Weighted clusters for the spin-1/2 Heisenberg model on a planar tiling (3.4.3.4; 3.4.8.4; 4.8.4.8), J = (0.5, 1, 0.2)

Spins 1/2 sit on an infinite planar tiling with the polygons (3.4.3.4; 3.4.8.4; 4.8.4.8) around its vertices. Its 2D cell has ten sites (A1, A2, B1 to B4, C1 to C4), and B3(0,−1) is B3 shifted by (0,−1) cells. Each cell's 20 bonds form three symmetry classes:
class 1, J₁ = 0.5: A1–B1, A1–B2, A1–B3(0,−1), A1–B4(0,−1), A2–B1, A2–B2(1,0), A2–B3, A2–B4(1,0) (making a connected net)
class 2, J₂ = 1: B1–C1, B1–C3, B2–C3, B2–C4, B3–C1, B3–C2, B4–C2, B4–C4 (making octagons)
class 3, J₃ = 0.2: C1–C2, C1–C3, C2–C4, C3–C4 (making squares)
H = Σ J Sᵢ·Sⱼ counts each bond once, with ħ = 1. Bound the ground-state energy per site, e.

Bounds are rounded outwards (lower ones down, upper ones up). Gaps and percentages come from the printed numbers.

Let c₁, c₂, c₃ be the means of ⟨S·S⟩ over each class. Then e = 0.4 c₁ + 0.8 c₂ + 0.08 c₃. Adding angular momenta shows c₁ + 2c₂ ≥ −5/4 on a three-arm star (B1, A1, C1, C3), 2c₁ + 2c₂ ≥ −3/2 on a four-arm star (B1, A1, A2, C1, C3) and 2c₂ + c₃ ≥ −3/4 on a triangle (B3, C1, C2). Multiplying by 0.24, 0.08 and 0.08 and summing gives e ≥ −0.4800.

Any state bounds e from above. These repeat a unit along the given cell vectors, perhaps with commuting or disjoint gates on top, so that interval arithmetic can evaluate them on the infinite lattice.
optimized unit | repeated by | e ≤
ten unentangled spins | (1,0) (0,1) | −0.28 + 10⁻⁶
ten spins with 20 commuting gates exp(−iθSᶻSᶻ), one a bond, in local axes | (1,0) (0,1) | −0.4026
two 10-site clusters | (1,1) (1,−1) | −0.4105
two 10-site clusters joined by four 4-site gates | (1,1) (1,−1) | −0.4224

For Anderson's cluster bound, spread one cell's total couplings, 4 for c₁, 8 for c₂ and 0.8 for c₃, over the matching terms in a cluster, to make an operator W. Averaged over its symmetry copies, ⟨W⟩ = 10e in the ground state, so e ≥ λ/10 for its lowest eigenvalue λ. The weights can be tuned, and other terms added with weights that cancel over equivalent places, since neither changes that average. These are six of 49 clusters tried with tuned weights, each the best trade-off of bound and simplicity in its size range, except V, picked as a weaker contrast:
I, a class-1 bond with four of its six neighbours: A1, B1, C3, B2, C1, A2
II, B1 with its four neighbours and three further sites: B1, C1, C3, C2, C4, B4, A1, A2
III, C1 with its four neighbours and six further sites: C1, C2, C3, C4, B1, B3, A2, B2, B4, A1, A1(0,1)
IV, a class-3 square with its four neighbours and four further sites: C1, C2, C4, C3, B1, B2, B3, B4, A1, A2, A1(0,1), A2(−1,0)
V, A1 with its four neighbours and eight further sites: A1, B1, B2, B3(0,−1), B4(0,−1), C3, C2(0,−1), C1, C4, C1(0,−1), C4(0,−1), C2, C3(0,−1)
VI, C1 with its four neighbours and eleven further sites: C1, C2, C3, C4, B1, B3, A2, B2, B4, A2(−1,0), A1, A1(0,1), B1(0,1), B3(0,−1), B2(0,1), B4(0,−1)

The table has certified lower bounds on e, with the number of free weights in brackets. The gap is from a row's best bound to the best trial state's energy, relative to that energy's magnitude, 0.4224.
cluster | sites | bonds by class | equal weights | tuned weights | added pair terms | added four-site terms | gap | seconds
I | 6 | 3+3+1 | −0.4867 | −0.4468 (4) | −0.4446 (6) | −0.4446 (13) | 5.3% | <0.1
II | 8 | 2+4+4 | −0.5009 | −0.4404 (3) | −0.4373 (5) | −0.4368 (19) | 3.4% | 0.2
III | 11 | 6+8+4 | −0.4419 | −0.4346 (6) | −0.4313 (18) | not run | 2.1% | 0.2
IV | 12 | 8+8+4 | −0.4307 | none free | none free | none free | 2.0% | <0.1
V | 13 | 4+8+8 | −0.4794 | −0.4539 (2) | −0.4517 (4) | not run | 6.9% | 0.4
VI | 16 | 12+8+4 | −0.4518 | −0.4307 (3) | −0.4307 (12) | not run | 2.0% | 13
The 12 sites of IV beat the 13 of V by 0.021.

Number the sites of IV from 1 to 12. Equal weights put 0.5 for c₁ on 5–9, 5–10, 6–9, 6–12, 7–10, 7–11, 8–11, 8–12; 1 for c₂ on 1–5, 1–7, 2–7, 2–8, 3–6, 3–8, 4–5, 4–6; 0.2 for c₃ on 1–2, 1–4, 2–3, 3–4. For total Sᶻ = 0, 1, 2, 3, 4, W's lowest levels are −4.3063, −4.3063, −4.3063, −3.1031, −1.3571, and no other sector goes below the least of them. Interval Cholesky factorization proves W ≥ −4.3063, so e ≥ −0.4307.

So −0.4307 ≤ e ≤ −0.4224, which is 0.1424 to 0.1507 below the unentangled state's −0.28. Diagonalizing 20 sites with periods (1,1) (1,−1) gives an uncertified −0.4260.
uncertified mean | optimum of cluster IV | best trial state | difference × coefficient in e
c₁ | −0.3023 | −0.2637 | 0.0154
c₂ | −0.4068 | −0.4158 | −0.0072
c₃ | 0.1969 | 0.1958 | −0.0001
The last column adds up to 0.0081, which differs from cluster IV's gap of 0.0083 owing to rounding.

Reusing cluster IV, without added terms, at other values of J₁ gives these bounds, beside its uncertified means:
J₁ | e ≥ | c₁ | c₂ | c₃
−0.1 | −0.3540 | 0.10 | −0.45 | 0.19
0.1 | −0.3547 | −0.12 | −0.45 | 0.19
0.3 | −0.3861 | −0.25 | −0.43 | 0.19
0.7 | −0.4817 | −0.33 | −0.39 | 0.20
0.9 | −0.5367 | −0.35 | −0.37 | 0.21
1.3 | −0.6544 | −0.38 | −0.35 | 0.22
Used as a trial state at another J₁, the original ground state has energy e + (0.8 c₁)(J₁ − 0.5), which can't be below that row's bound. Since e ≤ −0.4224, J₁ = 0.9 gives c₁ ≥ (−0.5367 + 0.4224)/0.32 ≥ −0.358 and J₁ = 0.3 gives c₁ ≤ (−0.3861 + 0.4224)/(−0.16) ≤ −0.226.